Testing a bound from the variance for a three-term power-law potential in three dimensions

(a) A particle in three dimensions has H = −∇² + V with V = r/10 − 4/r + 6/r² (ħ²/2m = 1). E₀ is its lowest energy with angular momentum ℓ = 2. Writing ψ = r²Yf(r), with Y a spherical harmonic, makes f a radial function in 7 dimensions, with ∇²f = f″ + 6f′/r and weight r⁶. The state f = (1 − r/3)φ with φ = r e^(−3r/4) has mean energy η and variance σ². Let C = η − σ. Prove or refute the claim E₀ ≥ C.
(b) As in (a), with V = r/10 − 6/r + 6/r² and φ = r e^(−r).

Bounds are rounded outwards (lower ones down, upper ones up), energy variances are rounded up, and in the proof C is rounded towards E₀. Gaps and percentages come from the rounded numbers as printed.

(a) For f = (1 − r/3)φ with φ = r e^(−3r/4), (H − 1)f = (−r²/30 + 149r/240 − 131/48 + 14/(3r))φ. Averaging over the normalized φ², ⟨rⁿ⁺¹⟩/⟨rⁿ⟩ = 2(n + 9)/3, so ⟨1/r²⟩ = 9/224, ⟨1/r⟩ = 3/16, ⟨r⟩ = 6, ⟨r²⟩ = 40, ⟨r³⟩ = 880/3 and ⟨r⁴⟩ = 7040/3. Then
  ‖f‖² = ⟨r²/9 − 2r/3 + 1⟩ = 40/9 − 4 + 1 = 13/9
  (f, (H − 1)f) = ⟨r³/90 − 173r²/720 + 551r/360 − 617/144 + 14/(3r)⟩ = 88/27 − 173/18 + 551/60 − 617/144 + 7/8 = −1249/2160
  ‖(H − 1)f‖² = ⟨r⁴/900 − 149r³/3600 + 32681r²/57600 − 21311r/5760 + 152557/11520 − 917/(36r) + 196/(9r²)⟩ = 352/135 − 1639/135 + 32681/1440 − 21311/960 + 152557/11520 − 917/192 + 7/8 = 3509/11520
so η = 1 + (−1249/2160)/(13/9) = 1871/3120 and σ² = (3509/11520)/(13/9) − (1249/3120)² < 0.0507. Exactly, σ² = 123191/2433600, so C = 1871/3120 − √(123191/2433600) < 0.3747. Some point of the spectrum lies within σ of η, but it need not be the lowest.

Let E₁ be the next level in this sector. The Kratzer potential V₀ = 6/r² − 8/r has levels eₙ = −16/(n + 4)². Since
  r(V − V₀ − 24/19) = r²/10 − 24r/19 + 4 = (1/10)(r − 120/19)² + 4/361 ≥ 0
min–max gives E₁ ≥ −16/25 + 24/19 = 296/475 > 31/50. If E₁ ≥ ρ, then (H − E₀)(H − ρ) ≥ 0, so a state of mean energy η₁ < ρ and variance σ₁² gives Temple's bounds η₁ − σ₁²/(ρ − η₁) ≤ E₀ ≤ η₁.

For f = φ = r² e^(−r), (H + 1)f = (r/10 + 6/r − 8/r²)φ. Averaging over the normalized φ², ⟨rⁿ⁺¹⟩/⟨rⁿ⟩ = (n + 11)/2, so ⟨1/r⁴⟩ = 1/315, ⟨1/r³⟩ = 1/90, ⟨1/r²⟩ = 2/45, ⟨1/r⟩ = 1/5, ⟨r⟩ = 11/2 and ⟨r²⟩ = 33. Then
  (f, (H + 1)f) = ⟨r/10 + 6/r − 8/r²⟩ = 11/20 + 6/5 − 16/45 = 251/180
  ‖(H + 1)f‖² = ⟨r²/100 + 6/5 − 8/(5r) + 36/r² − 96/r³ + 64/r⁴⟩ = 33/100 + 6/5 − 8/25 + 8/5 − 16/15 + 64/315 = 12263/6300
so η₁ = −1 + 251/180 = 71/180 and σ₁² = 12263/6300 − (251/180)² < 0.00204. Thus E₀ ≥ 71/180 − 0.00204/(31/50 − 71/180) > 0.3854. That exceeds C, so the claim is true here.

So 0.3854 ≤ E₀ ≤ 0.3945, a gap of 1.2% of the height above the bottom of the well (0.784). Numerically (uncertified) E₀ ≈ 0.39259. On the same scale the lower bound misses it by 0.92%, and the upper by 0.24%. C ≈ 0.37469 lies below the numerical E₀ by 2.3% of that scale. The next level in this sector is near 0.775, against η ≈ 0.600.

(b) For f = (1 − r/3)φ with φ = r e^(−r), Hf = (−r²/30 + 13r/30 − 7/3 + 14/(3r))φ. Averaging over the normalized φ², ⟨rⁿ⁺¹⟩/⟨rⁿ⟩ = (n + 9)/2, so ⟨1/r²⟩ = 1/14, ⟨1/r⟩ = 1/4, ⟨r⟩ = 9/2, ⟨r²⟩ = 45/2, ⟨r³⟩ = 495/4 and ⟨r⁴⟩ = 1485/2. Then
  ‖f‖² = ⟨r²/9 − 2r/3 + 1⟩ = 5/2 − 3 + 1 = 1/2
  (f, Hf) = ⟨r³/90 − 8r²/45 + 109r/90 − 35/9 + 14/(3r)⟩ = 11/8 − 4 + 109/20 − 35/9 + 7/6 = 37/360
  ‖Hf‖² = ⟨r⁴/900 − 13r³/450 + 103r²/300 − 7r/3 + 427/45 − 196/(9r) + 196/(9r²)⟩ = 33/40 − 143/40 + 309/40 − 21/2 + 427/45 − 49/9 + 14/9 = 3/40
so η = (37/360)/(1/2) = 37/180 and σ² = (3/40)/(1/2) − (37/180)² < 0.108. Exactly, σ² = 3491/32400, so C = 37/180 − √(3491/32400) < −0.1226.

For real W(r), integrating ‖f′ + Wf‖² by parts gives H = A†A + U, with A = d/dr + W and U = V + div W − W², where div W = W′ + 6W/r (it is enough to treat f that vanish near r = 0). As A†A ≥ 0, E₀ ≥ inf U, and a number lies under U if the difference can be written with no negative term. With W = b + a/r, U = r/10 − b² + (−2ab + 6b − 6)/r + (−a² + 5a + 6)/r², and inf U is largest near a = −1.00 and b = 0.965. For W = 1 − 1/r,
  div W = 6/r − 5/r² and W² = 1 − 2/r + 1/r²
  U = r/10 − 1 + 2/r
  r(U + 1/9) = r²/10 − 8r/9 + 2 = (1/10)(r − 40/9)² + 2/81 ≥ 0
so E₀ ≥ −1/9 > −0.1112. That exceeds C, so the claim is true here.

Upper bound. The mean energy of any trial state is at least E₀. Take f = φ = r^(11/6) e^(−7r/6), so that f′/φ = 11/(6r) − 7/6. Averaging over the normalized φ², ⟨rⁿ⁺¹⟩/⟨rⁿ⟩ = (3n + 32)/7, so ⟨1/r²⟩ = 49/754, ⟨1/r⟩ = 7/29 and ⟨r⟩ = 32/7. Then
  kinetic = ⟨49/36 − 77/(18r) + 121/(36r²)⟩ = 49/36 − 539/522 + 5929/27144 = 4949/9048
  potential = ⟨r/10 − 6/r + 6/r²⟩ = 16/35 − 42/29 + 147/377 = −7933/13195
and E₀ ≤ 4949/9048 − 7933/13195 < −0.0542.

So −0.1112 ≤ E₀ ≤ −0.0542, a gap of 4.6% of the height above the bottom of the well (1.25). Numerically (uncertified) E₀ ≈ −0.05520. On the same scale the lower bound misses it by 4.5%, and the upper by 0.080%. C ≈ −0.12269 lies below the numerical E₀ by 5.4% of that scale. The next level in this sector is near 0.421, against η ≈ 0.206.